The 4fσ level of NH⁷⁺ at R = 6 bohr

An electron in ℝ³ has H = −½Δ − 7/r_A − 1/r_B in atomic units, with A and B fixed 6 apart. In ξ = (r_A+r_B)/6 and η = (r_B−r_A)/6, 4fσ has axial angular momentum m = 0, no node in ξ and 3 nodes in η. We enclose the 4fσ eigenvalue E.

Bounds are rounded outwards (lower ones down, upper ones up). Gaps and percentages come from the printed numbers, unless stated otherwise.

At R = 0 the level is the 4f state of charge 8, at −2. 1sσ, 2pσ, 3dσ and 4fσ never cross, so at large R they end at −49/2 (n = 1 on A), −49/8 (n = 2 on A), −49/18 (n = 3 on A) and −49/32 (n = 4 on A), 4fσ with parabolic numbers n₁ = 0, n₂ = 3. The multipole series −49/32 − 1/R − 18/(7R²) − 312/(49R³) estimates −1.799, without proof.

With E = −(1/18)p², 2r_Ar_B(H−E) splits into
X = −∂(ξ²−1)∂ + p²(ξ²−1) − 48ξ on ξ > 1 and Y = −∂(1−η²)∂ + p²(1−η²) − 36η on |η| < 1.
Let α be X's lowest eigenvalue, and β Y's fourth. Both grow with p, and they cancel at the p of 4fσ. So any p and λ with α ≥ λ ≥ −β prove E ≥ −(1/18)p², and the reverse inequalities prove the reverse.

For a lower bound take p = 5.82 and λ = −40.2, and put ν = 48/2p = 400/97 and x = 11.64(ξ−1). Expand in Laguerre functions, f = e^(−x/2) Σ cₖLₖ(x). X is the diagonal 23.28(k+1/2) − ν(ν−1) − 48, plus D†D with D = x d/dx + x/2 − 303/97. D†D is a sum of squares that link neighbouring k. Dropping the squares that reach k ≥ 2 can only lower X + 40.2. It leaves a diagonal tail ≥ 37.5 and this form, exact in the proof and rounded here:
−9.041c₀² + 14.24c₁² + (3.124c₀ + c₁)².
Gaussian elimination, here and below on the exact form, gives the pivots 0.716 (c₀), 1.62 (c₁). Each negative one counts an eigenvalue under λ, and with no negative pivot, α ≥ −40.2.

On series Σ (2l+1)uₗPₗ(η) of Legendre polynomials, Y − 40.2 has the form Σ [(2l+1)(l²+l−76.2)uₗ² + 36(l+1)(uₗ−uₗ₊₁)² + 33.8724(l+1)(l+2)(uₗ−uₗ₊₂)²/(2l+3)]. Dropping the squares that reach l ≥ 11 leaves a tail ≥ 55.8 and this symmetric 11×11 band matrix:
l | diagonal | to l+1 | to l+2 | pivot
0 | −17.62 | −36 | −22.58 | −17.6
1 | −73.95 | −72 | −40.65 | −0.394
2 | −90.35 | −108 | −58.07 | 1637
3 | −81.48 | −144 | −75.27 | 106
4 | −31.35 | −180 | −92.38 | −60.0
5 | 72.51 | −216 | −109.4 | 809
6 | 242.2 | −252 | −126.5 | 367
7 | 489.9 | −288 | −143.5 | 323
8 | 827.5 | −324 | −160.4 | 362
9 | 1090 | −360 | – | 369
10 | 1230 | – | – | 261
With 3 negative pivots, β ≥ 40.2 and E ≥ −(1/18)(5.82)² ≥ −1.882.

For an upper bound keep every square, but set the coefficients with k ≥ 2 or l ≥ 11 to zero, which can only raise α and β. At p = 5.75, λ = −40 and ν = 96/23, X + 40 gives
−9.748c₀² + 13.25c₁² + (3.174c₀ + c₁)² + (2.174c₁)²,
which is about −1.2 at (c₀, c₁) = (4, −1), so α < −40. Y − 40 gives Σ [(2l+1)(l²+l−76)uₗ² + 36(l+1)(uₗ−uₗ₊₁)² + 33.0625(l+1)(l+2)(uₗ−uₗ₊₂)²/(2l+3)]:
l | diagonal | to l+1 | to l+2 | pivot
0 | −17.96 | −36 | −22.04 | −18.0
1 | −74.33 | −72 | −39.68 | −2.16
2 | −91.28 | −108 | −56.68 | 294
3 | −82.85 | −144 | −73.47 | 93.7
4 | −33.15 | −180 | −90.17 | −91.0
5 | 70.29 | −216 | −106.8 | 604
6 | 239.6 | −252 | −123.4 | 329
7 | 486.8 | −288 | −140.0 | 278
8 | 824.0 | −324 | −156.6 | 254
9 | 1263 | −360 | – | 146
10 | 1816 | – | – | −1419
With 4 negative pivots, β < 40 and E < −1.836.

Keeping N Laguerre and L Legendre terms, and tuning p, gives these bounds on E. The spreads are the distances between the two bounds on α, and on β, at the true p.
N | L | α spread | β spread | lower | upper | gap/(−E) | time
0 | 0 | – | – | −71.6 | none | – | 6 ms
2 | 5 | 0.2 | 37 | −11.5 | −1.6 | 534% | 8 ms
2 | 7 | 0.2 | 21 | −3.15 | −1.74 | 76% | 8 ms
2 | 9 | 0.2 | 3 | −1.98 | −1.82 | 8.6% | 8 ms
2 | 11 | 0.2 | 0.2 | −1.873 | −1.851 | 1.2% | 8 ms
3 | 13 | 0.0004 | 0.003 | −1.85432 | −1.85408 | 0.013% | 8 ms
4 | 15 | 2×10⁻⁸ | 3×10⁻⁵ | −1.8541127 | −1.8541111 | 8.6×10⁻⁵% | 10 ms
4 | 17 | 2×10⁻⁸ | 9×10⁻⁸ | −1.8541112695 | −1.8541112632 | 3.4×10⁻⁷% | 8 ms
The first row, with no squares, solves 2p + 24/p − 576/p² = 72. With long cuts but one whole group of squares omitted, the bound is −14.8 without p²(1−η²) (698% too low), −7.12 without 36(1−η) (284% too low) and −2.42 without D†D (31% too low). The estimate −1.799 was 3.0% too high.

Uncertified, the eigenfunctions of X and Y for 4fσ have ⟨ξ⟩ = 1.120, ⟨ξ²⟩ = 1.269, ⟨η⟩ = −0.130 and ⟨η²⟩ = 0.343. So ⟨1/r_A⟩ = (1/3)(1.120 − 0.130)/(1.269 − 0.343) = 0.356, ⟨1/r_B⟩ = (1/3)(1.120 + 0.130)/(1.269 − 0.343) = 0.450. Their unrounded values give ⟨−½Δ⟩ = 1.09 and, by the virial theorem, dE/dR = 0.13.

Changing the number of ξ nodes from 0, cuts that reach a gap of 0.01% before rounding give:
level | ξ, η nodes | p | N | L | E
4fσ | 0, 3 | 5.8 | 3 | 14 | [−1.8542, −1.8541]
5fσ | 1, 3 | 4.6 | 5 | 13 | [−1.1979, −1.1978]
6fσ | 2, 3 | 3.9 | 6 | 12 | [−0.84107, −0.84102]
7fσ | 3, 3 | 3.3 | 7 | 12 | [−0.62274, −0.62271]
8fσ | 4, 3 | 2.9 | 8 | 12 | [−0.47955, −0.47954]
Written as −64/(2(n−δ)²), their midpoints have the quantum defects δ ≈ −0.154, −0.169, −0.168, −0.168 and −0.169.